Searching for the best lower bound from a fixed number of operators: 8 electrons in 6 orbitals of formyl fluoride with its C–H bond stretched to 2.35 Å

Formyl fluoride (CHFO, SMILES O=CF), with its C–H bond stretched from 1.10 to 2.35 Å. Bond lengths in Å: C–F 1.34. We keep 8 electrons in 6 atom-centred combinations of RHF/def2-SVP orbitals, and freeze the other 16. They are 1 = sp(C→F), 2 = sp(F→C), 3 = sp(F), 4 = sp(C→H), 5 = s(H), 6 = p(O).

Let a_p and b_p remove an up and a down electron from orbital p, and E_pq = a_p†a_q + b_p†b_q. Then H = Σ h_pq E_pq + ½ Σ (pq|rs) (E_pq E_rs − δ_qr E_ps) is defined by these rounded integrals, with h_pq = h_qp and (pq|rs) = (qp|rs) = (rs|pq). Any others are set to zero. That can drop small repulsion integrals, apart from their mean field, which we add to h. With that and the rounding, this H is only a model of the active space. Energies are in millihartree.
h11 = −3430, h22 = −4544, h33 = −4455, h44 = −3093, h55 = −1890, h66 = −2799, h12 = −554, h13 = −145, h14 = −157, h15 = 2, h16 = 116, h23 = −430, h24 = −30, h25 = −2, h26 = −14, h34 = 9, h35 = −5, h36 = 1, h45 = 3, h46 = −105, h56 = 5
(11|11) = 769, (11|22) = 568, (11|33) = 400, (11|44) = 557, (11|55) = 219, (11|66) = 372, (22|22) = 1184, (22|33) = 797, (22|44) = 376, (22|55) = 192, (22|66) = 265, (33|33) = 999, (33|44) = 290, (33|55) = 171, (33|66) = 221, (44|44) = 693, (44|55) = 283, (44|66) = 339, (55|55) = 610, (55|66) = 173, (66|66) = 821
(12|12) = 19, (13|13) = 15, (14|14) = 45, (16|16) = 5, (23|23) = 54, (45|45) = 6
(11|12) = 42, (11|13) = −59, (11|14) = 22, (11|16) = 16, (11|23) = 37, (11|24) = 7, (11|25) = −5, (11|26) = 5, (11|34) = −9, (11|45) = −22, (11|46) = 10, (22|12) = 14, (22|14) = 40, (22|16) = 17, (22|23) = 83, (22|24) = −33, (22|26) = −7, (22|34) = −5, (22|36) = −8, (22|45) = −13, (22|46) = 7, (33|12) = −23, (33|13) = 52, (33|14) = 25, (33|16) = 8, (33|23) = −49, (33|24) = −27, (33|26) = −6, (33|34) = 9, (33|36) = −7, (33|45) = −9, (44|12) = 7, (44|13) = −41, (44|16) = 6, (44|23) = 23, (44|24) = 15, (44|34) = −11, (44|45) = −14, (44|46) = −9, (55|13) = −7, (55|15) = −6, (55|23) = 7, (55|25) = 7, (55|45) = −9, (55|46) = −7, (55|56) = 10, (66|13) = −22, (66|14) = −31, (66|16) = 8, (66|23) = 13, (66|24) = 9, (66|26) = −12, (66|45) = −12, (66|56) = 6
(12|13) = −7, (12|14) = 10, (12|23) = 9, (13|23) = −15, (14|16) = 7, (14|24) = −5, (14|34) = −6, (23|34) = −5

E₀ is the lowest energy of this finite-basis H for 8 electrons with total spin 0. ⟨H⟩ is linear in the moments γ_pq = ⟨E_pq⟩ and Γ(pq|rs) = ⟨E_pq E_rs⟩ − δ_qr γ_ps, the spin-free one- and two-electron reduced density matrices (RDMs). As H is real, we can take the state to be real, with γ_pq = γ_qp and Γ(pq|rs) = Γ(rs|pq) = Γ(qp|sr). Minimizing ⟨H⟩ over all values of the moments that meet a chosen set of necessary conditions is a semidefinite program, and gives a lower bound (the variational 2-RDM method, or bootstrap).

Our operators are the excitations E_pq, the triplet excitations M_pq = √6 b_p†a_q, the singlet pairs S_pq = b_q a_p + b_p a_q, the triplet pairs T_pq = √6 a_q a_p, the hole pairs S† and T†, and c_p = √2 a_p and c†. The square roots only clear fractions. Averaging a state over all directions of its spin leaves γ and Γ unchanged, so we always do so, for trial states too. Then γ and Γ determine the averages of our operators' products. Normal ordering gives
⟨M_pq†M_rs⟩ = 3δ_pr γ_qs − Γ(qp|rs) − 2Γ(qs|rp)

The N-representability conditions that we impose are:
- Sum rules, two for the number of electrons and one for the total spin: Σ γ_pp = 8, Σ_r Γ(pq|rr) = 7γ_pq and Σ_r Γ(pr|rq) = −2γ_pq.
- Box bounds: 0 ≤ γ_pp ≤ 2, 0 ≤ Γ(pp|qq) ≤ 4, and any other γ is within ±1 and Γ within ±2.
- ⟨A†A⟩ ≥ 0 for each single operator A above.
- The square O†O has ⟨O†O⟩ ≥ 0 for every real combination O of the operators in a chosen basis, so that their moment matrix ⟨A†B⟩ is positive semidefinite. It has a block for each type of operator, and the constant 1 counts as type E. Complete blocks give the P (S, T), Q (S†, T†) and G (E, M) conditions.

This H is small enough to diagonalize, so we do that first. To make a trial state, we take the main kets of the exact lowest state, and optimize and round their amplitudes. This trial state, which we don't normalize, gives an upper bound. In its kets, pq creates the singlet pair a_p†b_q† + a_q†b_p†, and pp creates a_p†b_p†.
ψ = 50|22 33 45 66⟩ + 37|12 33 45 66⟩ + 24|22 33 44 66⟩ − 23|22 33 44 56⟩ + 19|11 33 45 66⟩ + 17|12 33 44 66⟩ − 17|16 22 33 45⟩ − 16|12 33 44 56⟩ + 16|22 33 55 66⟩ + 14|12 33 55 66⟩ − 14|25 33 44 66⟩ + 13|11 26 33 45⟩ − 10|11 33 44 56⟩ + 9|12 33 46 55⟩ + 9|22 33 46 55⟩ + 8|11 33 44 66⟩ + 8|11 33 55 66⟩ − 7|16 22 33 44⟩ − 6|15 33 44 66⟩ − 6|16 22 33 55⟩ + 5|11 26 33 44⟩ + 5|11 26 33 55⟩ + 5|11 33 46 55⟩ + 5|15 22 33 44⟩ + 5|16 25 33 44⟩ + 5|22 35 44 66⟩ + 5|24 33 55 66⟩ − 4|11 25 33 44⟩ + 3|11 22 33 45⟩ − 3|11 25 33 66⟩ + 3|15 22 33 66⟩ − 2|11 23 45 66⟩ + 2|11 24 33 55⟩ + 2|11 24 33 56⟩ + 2|12 33 44 55⟩ + 2|12 35 44 66⟩ − 2|14 22 33 55⟩ − 2|14 22 33 56⟩ + 2|14 26 33 55⟩ + 2|14 33 55 66⟩ + 2|22 33 44 55⟩ − 2|22 34 55 66⟩ − 2|26 33 44 55⟩ − |11 22 45 66⟩ − |11 23 44 66⟩ − |11 25 36 44⟩ + |11 35 44 66⟩ − |12 34 55 66⟩ − |14 25 33 66⟩ + |16 22 34 55⟩ − |16 22 35 44⟩ − |16 33 44 55⟩
Its energy is U ≈ −18277.540, and its correlation energy, counted from the determinant of its most occupied natural orbitals, is 87. The orbitals hold 0.70, 1.38, 1.99, 1.20, 1.00 and 1.72 electrons, each rounded separately. By the gap we mean U minus the lower bound, and by a gain or loss a rise or fall of the lower bound. We also solve with complete blocks beforehand, and use that bound and E₀ to judge our progress and decide when to stop.

We start with these operators in the basis:
Complete blocks: S†, T†
The bound is then −18601.

We may add 12 operators, and want the smallest gap. We first choose them greedily. At each step we look for single operators or small groups that would rule out the current minimizer, and shortlist them, mainly by cheap estimates that use ψ. We try each candidate by solving again, and keep the one that raises the bound most per operator. Those that we show or work through are picked afterwards: the winner, and a sample that favours large gains and violations. Choices are made before rounding, and ties or very near ties are broken arbitrarily. Gains, losses and computed bounds follow from the rounded gaps, so a very small gain or loss shows as zero. Moments, matrix entries, weights and other diagnostics are each rounded from unrounded values, so they can disagree in the last digits, or show as zero when small. Numbers are computed in floating point unless they are called proved. Proved bounds are rounded outwards, and the windows between them come from the printed numbers, as do percentages. By the minimizer we mean the optimal moments, taken near their analytic centre if they aren't unique.

The dual solution is a certificate: it writes ⟨H⟩ as the bound plus nonnegative terms, such as weighted squares. A term's slack is its value in ψ, so the slacks add up to the gap and show where the bound, or ψ, falls short. In a tight certificate, an operator's square can therefore have a large weight only if the operator nearly annihilates ψ. A certificate's split into squares isn't unique, so squares that we quote in different places can come from different splits.

Step 1. The gap is 323. We try 12 candidates, and show 8.
(a) The minimizer has Γ(12|45) = 1.10 (0.51 in ψ; coefficient 0 in ⟨H⟩) and Γ(11|55) = 1.48 (0.71 in ψ). For A = M42 and B = M51,
⟨A†A⟩ = 3γ22 − 2Γ(22|44) − Γ(24|42) = 0.08
⟨A†B⟩ = −2Γ(12|45) − Γ(15|42) = −2.17, ⟨B†B⟩ = 3γ11 − 2Γ(11|55) − Γ(15|51) = 0
So O = A + B has ⟨O†O⟩ = −4.3, against 1.2 in ψ.
Adding M42 and M51 gains 90.
(b) The minimizer has Γ(11|55) = 1.48 (0.71 in ψ) and Γ(12|55) = 0.47 (0.85 in ψ; coefficient 0 in ⟨H⟩). For A = M51 and B = M52,
⟨A†A⟩ = 3γ11 − 2Γ(11|55) − Γ(15|51) = 0
⟨A†B⟩ = 3γ12 − 2Γ(12|55) − Γ(15|52) = 2.78, ⟨B†B⟩ = 3γ22 − 2Γ(22|55) − Γ(25|52) = 0.47
So O = A − 0.9B has ⟨O†O⟩ = −4.6, against 0.36 in ψ.
Adding M51 and M52 gains 151.
Gains from other candidates: E11, E12 and E55 → 124; E21 and E22 → 117; M41, M51 and M52 → 152; M42, M51 and M52 → 162; S11, S12 and S22 → 153; S12 and S22 → 131.
We keep M51 and M52. The operator M52 − 1.5 M51 takes an electron from the antibonding combination of sp(F→C) and sp(C→F), φ2 − 1.5φ1 (where φ_p is orbital p), which holds only 0.13 electrons. So its square averages to only 0.52 in ψ, against 2.0 for M52 alone. The new certificate has M52 in the square of M51 − 0.76 M52, with weight 51, and its cross terms with M52 supply −236 of the coefficient −1108 of γ12 in ⟨H⟩.

Step 2. The gap is 171.6. We try 32 candidates, and show 10.
Terms with most slack, taking at most one from each block: the square of S22† + 0.68 S44† + 0.49 S11† − 0.44 S14† + … with weight 27 has 52; the square of T14† + 0.84 T24† − 0.39 T34† − 0.33 T35† + … with weight 54 has 22; the square of M51 − 0.76 M52 with weight 51 has 13.
(a) The minimizer has Γ(14|65) = 0.35 (−0.01 in ψ; coefficient 0 in ⟨H⟩) and Γ(11|55) = 1.28 (0.71 in ψ). For A = M51, B = M64 and C = M52,
⟨A†A⟩ = 3γ11 − 2Γ(11|55) − Γ(15|51) = 0.76
⟨A†B⟩ = −2Γ(14|65) − Γ(15|64) = −1.12, ⟨B†B⟩ = 3γ44 − 2Γ(44|66) − Γ(46|64) = 1.02
⟨A†C⟩ = 3γ12 − 2Γ(12|55) − Γ(15|52) = 0.99, ⟨B†C⟩ = −2Γ(24|65) − Γ(25|64) = 0.94, ⟨C†C⟩ = 3γ22 − 2Γ(22|55) − Γ(25|52) = 1.30
So O = A + 0.9B − 0.8C has ⟨O†O⟩ = −2.5, against 0.71 in ψ.
Adding M64 gains 36.2.
(b) The minimizer has Γ(14|25) = −0.43 (0.00 in ψ; coefficient 0 in ⟨H⟩), Γ(11|55) = 1.28 (0.71 in ψ), Γ(15|24) = −0.37 (0.01 in ψ; coefficient 0 in ⟨H⟩), γ11 = 0.89, γ44 = 1.09, Γ(15|51) = −0.64, Γ(22|44) = 1.64 and Γ(24|42) = −0.52. For O = M24 − 0.9 M51,
⟨O†O⟩ = [3γ44 − 2Γ(22|44) − Γ(24|42)] + 0.81[3γ11 − 2Γ(11|55) − Γ(15|51)] + 1.8[2Γ(14|25) + Γ(15|24)] = 0.51 + 0.61 − 2.21 = −1.09, against 2.0 in ψ.
Adding M24 gains 25.5.
(c) The minimizer has Γ(11|55) = 1.28 (0.71 in ψ) and γ22 = 1.19 (1.38 in ψ). For A = M51, B = M52 and C = M45,
⟨A†A⟩ = 3γ11 − 2Γ(11|55) − Γ(15|51) = 0.76
⟨A†B⟩ = 3γ12 − 2Γ(12|55) − Γ(15|52) = 0.99, ⟨B†B⟩ = 3γ22 − 2Γ(22|55) − Γ(25|52) = 1.30
⟨A†C⟩ = −3Γ(15|45) = −0.28, ⟨B†C⟩ = −3Γ(25|45) = 0.39, ⟨C†C⟩ = 3γ55 − 2Γ(44|55) − Γ(45|54) = 1.14
So O = A − 0.8B + 0.5C has ⟨O†O⟩ = −0.30, against 0.31 in ψ.
Adding M45 gains 5.1.
Gains from other candidates: M14 → 28.3; M14, M15 and M42 → 38.3; M15 → 5.4; M22 → 30.8; M26 → 4.6; M42 → 10.4; M44 → 24.3.
We keep M64, which moves an electron from sp(C→H) to p(O) and flips its spin.

Step 3. The gap is 135.4. We try 31 candidates, and show 12.
Slack in each block or other part of the certificate, leaving out any that rounds to zero: M 15, S† 90, T† 30.
(a) The minimizer has Γ(22|45) = 0.59 (0.86 in ψ; coefficient −26 in ⟨H⟩, counting every term with this moment) and γ14 = 0.21 (0.06 in ψ; coefficient −314 in ⟨H⟩). For A = M24, B = M21, C = M25 and D = M26,
⟨A†A⟩ = 3γ44 − 2Γ(22|44) − Γ(24|42) = 0.63
⟨A†B⟩ = 3γ14 − Γ(12|24) − 2Γ(14|22) = 0.98, ⟨B†B⟩ = 3γ11 − 2Γ(11|22) − Γ(12|21) = 1.13
⟨A†C⟩ = 3γ45 − 2Γ(22|45) − Γ(24|52) = 1.07, ⟨B†C⟩ = 3γ15 − Γ(12|25) − 2Γ(15|22) = −0.38, ⟨C†C⟩ = 3γ55 − 2Γ(22|55) − Γ(25|52) = 1.23
⟨A†D⟩ = 3γ46 − 2Γ(22|46) − Γ(24|62) = 0.92, ⟨B†D⟩ = 3γ16 − Γ(12|26) − 2Γ(16|22) = −0.76, ⟨C†D⟩ = 3γ56 − 2Γ(22|56) − Γ(25|62) = −0.48, ⟨D†D⟩ = 3γ66 − 2Γ(22|66) − Γ(26|62) = 1.62
So O = A − 0.7B − 0.6C − 0.6D has ⟨O†O⟩ = −2.9, against 0.66 in ψ.
Adding M21, M24, M25 and M26 gains 26.3.
(b) The minimizer has Γ(12|44) = 0.79 (1.01 in ψ; coefficient 14 in ⟨H⟩) and γ22 = 1.25 (1.38 in ψ). For A = M42, B = M41 and C = M45,
⟨A†A⟩ = 3γ22 − 2Γ(22|44) − Γ(24|42) = 0.84
⟨A†B⟩ = 3γ12 − 2Γ(12|44) − Γ(14|42) = 1.31, ⟨B†B⟩ = 3γ11 − 2Γ(11|44) − Γ(14|41) = 1.35
⟨A†C⟩ = 3γ25 − Γ(24|45) − 2Γ(25|44) = −0.77, ⟨B†C⟩ = 3γ15 − Γ(14|45) − 2Γ(15|44) = 0.46, ⟨C†C⟩ = 3γ55 − 2Γ(44|55) − Γ(45|54) = 0.76
So O = A − 0.8B + 0.7C has ⟨O†O⟩ = −1.6, against 0.48 in ψ.
Adding M41, M42 and M45 gains 11.3, and separately they gain 0.3, 6.0 and 2.1.
Gains from other candidates: E21, E22, E41 and E44 → 19.1; M12 → 3.9; M14 → 0.4; M16 → 0.6; M21 → 1.3; M22 → 4.2; M42 → 6.0; M56 → 4.7; M62 → 4.8; S12, S22 and S25 → 14.8.
We keep M21, M24, M25 and M26. The new certificate has M26 in the square of M24 − 0.68 M21 − 0.65 M26 − 0.56 M25 + …, with weight 21, and its cross terms with M26 supply −81 of the coefficient −210 of γ46 in ⟨H⟩.

In tables, O combines the new operators, and perhaps some already in the basis, so that its square has a negative average at the minimizer.

Steps 4 to 8, showing only what we keep:
step | gap | add | O | ⟨O†O⟩ | in ψ | gain
4 | 109.1 | M56 | M51 − 0.6 M52 + 0.4 M56 | −0.58 | 0.081 | 16.5
5 | 92.6 | M12 | M21 − 0.6 M24 + 0.6 M26 + 0.3 M12 | −0.20 | 0.41 | 7.6
6 | 85.0 | M45 | M45 − 0.6 M25 + 0.4 M21 + 0.4 M24 | −0.40 | 0.51 | 7.2
7 | 77.8 | M55 | M45 + 0.6 M21 − 0.5 M24 + 0.5 M55 + 0.4 M26 | −0.33 | 0.29 | 8.2
8 | 69.6 | M11 | M11 − 0.7 M12 + 0.7 M24 − 0.7 M26 − 0.2 M55 | −0.28 | 0.43 | 3.2

With 12 operators added, the bound is −18343.9 and the gap is 66.4.

Later choices can make earlier ones redundant, so we next try swaps. We take out each of the added operators in turn, try up to 20 likely others in its place, and list the best of them. For up to seven rounds we make the best swap, unless it gains very little. After the first round, a table may show only the best swap and a random sample of the others.

Swap 1. The gap is 66.4.
Terms with most slack: the square of M24 − 0.79 M26 − 0.62 M21 − 0.39 M25 + … with weight 28 has 15; the square of S22† + 0.8 S12† + 0.73 S44† + 0.63 S11† + … with weight 55 has 14; the square of T14† + 0.78 T24† − 0.64 T34† + 0.41 T46† + … with weight 51 has 12.
take out | gap without it | put in | gap then
M11 | 69.6 | M22 | 66.8
M12 | 76.2 | M22 | 69.0
M21 | 79.5 | M54 | 71.8
M24 | 112.7 | M14 | 82.7
M25 | 79.1 | M15 | 67.1
M26 | 107.8 | M16 | 71.7
M45 | 77.7 | M54 | 66.8
M51 | 213.6 | M42 | 189.9
M52 | 205.7 | M42 | 175.9
M55 | 72.6 | M54 | 66.9
M56 | 91.0 | M46 | 86.2
M64 | 67.5 | M61 | 64.1
Without M64, the minimizer has Γ(11|66) = 1.28 (1.14 in ψ). For A = M61, B = M12 and C = M52,
⟨A†A⟩ = 3γ11 − 2Γ(11|66) − Γ(16|61) = 0.11
⟨A†B⟩ = −3Γ(12|16) = 0.62, ⟨B†B⟩ = 3γ22 − 2Γ(11|22) − Γ(12|21) = 2.35
⟨A†C⟩ = −2Γ(12|56) − Γ(16|52) = 0.40, ⟨B†C⟩ = −Γ(12|25) − 2Γ(15|22) = 0.00, ⟨C†C⟩ = 3γ22 − 2Γ(22|55) − Γ(25|52) = 1.94
So O = A − 0.2B − 0.2C has ⟨O†O⟩ = −0.13, against 0.11 in ψ.
We swap M64 for M61.

Swap 2. The gap is 64.1.
The off-diagonal moments that lower the minimizer's energy most, relative to ψ, are γ23 = 0.029 (0.004 in ψ; coefficient −860 in ⟨H⟩), γ14 = 0.11 (0.06 in ψ; coefficient −314 in ⟨H⟩) and Γ(14|66) = 0.31 (0.17 in ψ; coefficient −62 in ⟨H⟩).
take out | gap without it | put in | gap then
M25 | 73.3 | M15 | 64.3
M26 | 95.0 | M16 | 68.6
M45 | 74.3 | M54 | 62.0
M52 | 199.8 | M42 | 153.2
M56 | 94.2 | M46 | 85.7
M61 | 67.5 | M62 | 64.6
Without M45, the minimizer has γ14 = 0.13 (0.06 in ψ; coefficient −314 in ⟨H⟩) and Γ(11|55) = 0.95 (0.71 in ψ). For A = M54, B = M51, C = M56 and D = M55,
⟨A†A⟩ = 3γ44 − 2Γ(44|55) − Γ(45|54) = 0.87
⟨A†B⟩ = 3γ14 − 2Γ(14|55) − Γ(15|54) = 0.47, ⟨B†B⟩ = 3γ11 − 2Γ(11|55) − Γ(15|51) = 0.91
⟨A†C⟩ = 3γ46 − Γ(45|56) − 2Γ(46|55) = 1.00, ⟨B†C⟩ = 3γ16 − Γ(15|56) − 2Γ(16|55) = −0.63, ⟨C†C⟩ = 3γ66 − 2Γ(55|66) − Γ(56|65) = 2.38
⟨A†D⟩ = 3γ45 − 3Γ(45|55) = 0.69, ⟨B†D⟩ = 3γ15 − 3Γ(15|55) = −0.09, ⟨C†D⟩ = 3γ56 − 3Γ(55|56) = −0.32, ⟨D†D⟩ = 3γ55 − 3Γ(55|55) = 2.72
So O = A − 0.7B − 0.6C − 0.3D has ⟨O†O⟩ = −0.54, against 0.21 in ψ.
We swap M45 for M54.

Swap 3. The gap is 62.0.
Slack by part: M 17, S† 27, T† 18.
take out | gap without it | put in | gap then
M11 | 73.1 | M22 | 65.5
M12 | 84.3 | M22 | 68.9
M25 | 68.9 | M42 | 62.4
M55 | 63.5 | M42 | 58.1
M56 | 98.4 | M46 | 82.8
Without M55, the minimizer has Γ(11|66) = 1.25 (1.14 in ψ). For A = M61, B = M42 and C = M12,
⟨A†A⟩ = 3γ11 − 2Γ(11|66) − Γ(16|61) = 0.24
⟨A†B⟩ = −2Γ(12|46) − Γ(16|42) = −0.51, ⟨B†B⟩ = 3γ22 − 2Γ(22|44) − Γ(24|42) = 1.27
⟨A†C⟩ = −3Γ(12|16) = 0.60, ⟨B†C⟩ = −Γ(12|24) − 2Γ(14|22) = −0.04, ⟨C†C⟩ = 3γ22 − 2Γ(11|22) − Γ(12|21) = 2.28
So O = A + 0.4B − 0.2C has ⟨O†O⟩ = −0.11, against 0.10 in ψ.
We swap M55 for M42.

Swap 4. The gap is 58.1.
take out | gap without it | put in | gap then
M21 | 65.1 | M22 | 60.0
M24 | 73.6 | M41 | 63.0
M25 | 63.3 | M41 | 57.1
M26 | 79.5 | M16 | 60.0
M51 | 177.8 | M64 | 171.6
M56 | 97.1 | M46 | 85.5
Without M25, the minimizer has Γ(12|44) = 0.83 (1.01 in ψ; coefficient 14 in ⟨H⟩). For A = M41, B = M42 and C = M56,
⟨A†A⟩ = 3γ11 − 2Γ(11|44) − Γ(14|41) = 1.09
⟨A†B⟩ = 3γ12 − 2Γ(12|44) − Γ(14|42) = 1.26, ⟨B†B⟩ = 3γ22 − 2Γ(22|44) − Γ(24|42) = 1.25
⟨A†C⟩ = −Γ(14|56) − 2Γ(16|54) = 0.53, ⟨B†C⟩ = −Γ(24|56) − 2Γ(26|54) = −0.13, ⟨C†C⟩ = 3γ66 − 2Γ(55|66) − Γ(56|65) = 2.30
So O = A − 0.9B − 0.3C has ⟨O†O⟩ = −0.35, against 0.30 in ψ.
We swap M25 for M41.

Swap 5. The gap is 57.1.
take out | gap without it | put in | gap then
M11 | 72.7 | M22 | 65.3
M12 | 92.1 | M22 | 61.1
M21 | 64.8 | M31 | 59.1
M24 | 64.5 | M46 | 59.4
M26 | 75.2 | M16 | 59.1
M41 | 63.3 | M25 | 58.1
M42 | 69.0 | M62 | 58.5
M51 | 195.2 | M15 | 173.9
M52 | 159.5 | M25 | 149.0
M54 | 61.4 | M15 | 58.6
M56 | 103.4 | M46 | 88.4
M61 | 69.5 | M62 | 58.9
These swaps would gain very little, if anything, so we stop.

A greedy search favours the blocks that it has already opened. So for each block that lacks more than 6 operators at the start, we also try filling it first, and using the others only once it stops gaining. In both stages we undo any last steps that gain little per operator. These are the operators picked, with the gap after each:
Block E first: E21 and E22 → 206.0; E11 and E55 → 128.1; E14 → 109.9; E54 → 88.8; E25 → 74.7; E32 → 65.6; E45 → 57.7; E56 → 52.2; E41 → 47.9; the constant → 41.7.
Block M first: we end with the same operators as the greedy search.
Block S first: S12 and S22 → 191.5; S45 and S55 → 136.2; S24 → 121.1; S11 → 102.1; S14 → 86.6; S15 → 71.4; S44 → 62.6; S26 → 54.7; S46 → 48.6; S13 → 46.2.
Block T first: we find no operator or small group in it that is worth adding.
We also try a beam search, with a tighter shortlist. It extends each basis by only its most promising candidates, and keeps the best four such bases of each size, counting those with equal gaps as one. It picks these, with the gap after each: E21 and E22 → 206.0; E11 and E55 → 128.1; E14 → 109.9; E54 → 88.8; E52 → 75.8; E45 → 65.7; E56 → 58.2; E32 → 52.0; E61 → 46.5; E26 → 41.3.

We can also work downwards, by completing blocks and then repeatedly dropping the new operators that the certificate needs least, until few enough are left:
blocks completed | new operators | gap with them all | left after pruning | gap
E | 37 | 10.13 | E11, E16, E21, E22, E41, E42, E44, E45, E46, E54, E55, E64 | 39.9
M | 36 | 35.9 | M11, M12, M21, M24, M25, M26, M42, M51, M52, M54, M56, M61 | 58.1
S | 21 | 36.8 | S11, S12, S14, S16, S22, S24, S44, S45, S46, S55, S56, S66 | 45.2
all | 121 | 5.76 | E11, E21, E22, E41, E42, E45, E54, E55, S11, S12, S22, S44 | 57.2
We also try completing block T, but even that doesn't beat the greedy choice, so we don't prune it.

The best choice that we kept is E11, E16, E21, E22, E41, E42, E44, E45, E46, E54, E55 and E64, with a gap of 39.9 against the greedy 66.4. It has 0 operators in common with the greedy choice.

Completing every block, which gives all of P, Q and G, would leave a gap of 5.76. Adding the T1 and T2 conditions as well, ⟨O†O + OO†⟩ ≥ 0 for every cubic O, would leave 3.71.

The sum-of-squares certificate for the conditions that we chose, rounded to rational numbers and verified in exact arithmetic, proves E₀ ≥ −18317.5. These are some of its main squares:
weight | operator | slack
261 | S22† + 0.46 S12† − 0.05 S14† − 0.03 S13† + … | 1.9
162 | E55 − 0.54 E11 − 0.3 E22 − 0.3 E54 + … | 3.9
125 | T56† + 0.27 T15† − 0.09 T25† + 0.08 T46† + … | 0.9
102 | E21 − 0.75 E22 − 0.37 E41 + 0.36 E11 + … | 5.4
53 | E44 − 0.58 E11 − 0.54 E22 − 0.36 E46 + … | 1.5
51 | E41 − 0.71 E42 + 0.68 E64 + 0.4 E46 + … | 4.4
The operator S22† + 0.7 S12† puts an electron into the bonding combination of sp(F→C) and sp(C→F), φ2 + 0.7φ1, which already holds 1.95 electrons. So its square averages to only 0.033 in ψ, against 0.25 for S22† alone.
To see why E55 and E22 go together, note that E55|22 33 45 66⟩ = 0.5 E22|22 33 45 66⟩. So this ket of ψ is annihilated by E55 − 0.5 E22. Its square averages to 0.35 in ψ, against 1.2 for E55 alone.
The operator T15† + 2.9 T56† puts an electron into the combination of orbitals φ1 − 2.9φ6, which already holds 1.86 electrons. So its square averages to only 0.087 in ψ, against 2.0 for T15† alone.

With the trial state, we have proved −18317.5 ≤ E₀ ≤ −18277.5, a window of 40.0, or 46% of ψ's correlation energy. Our earlier diagonalization gave E₀ ≈ −18281.2, so the lower bound is off by 36.3 and the upper by 3.7.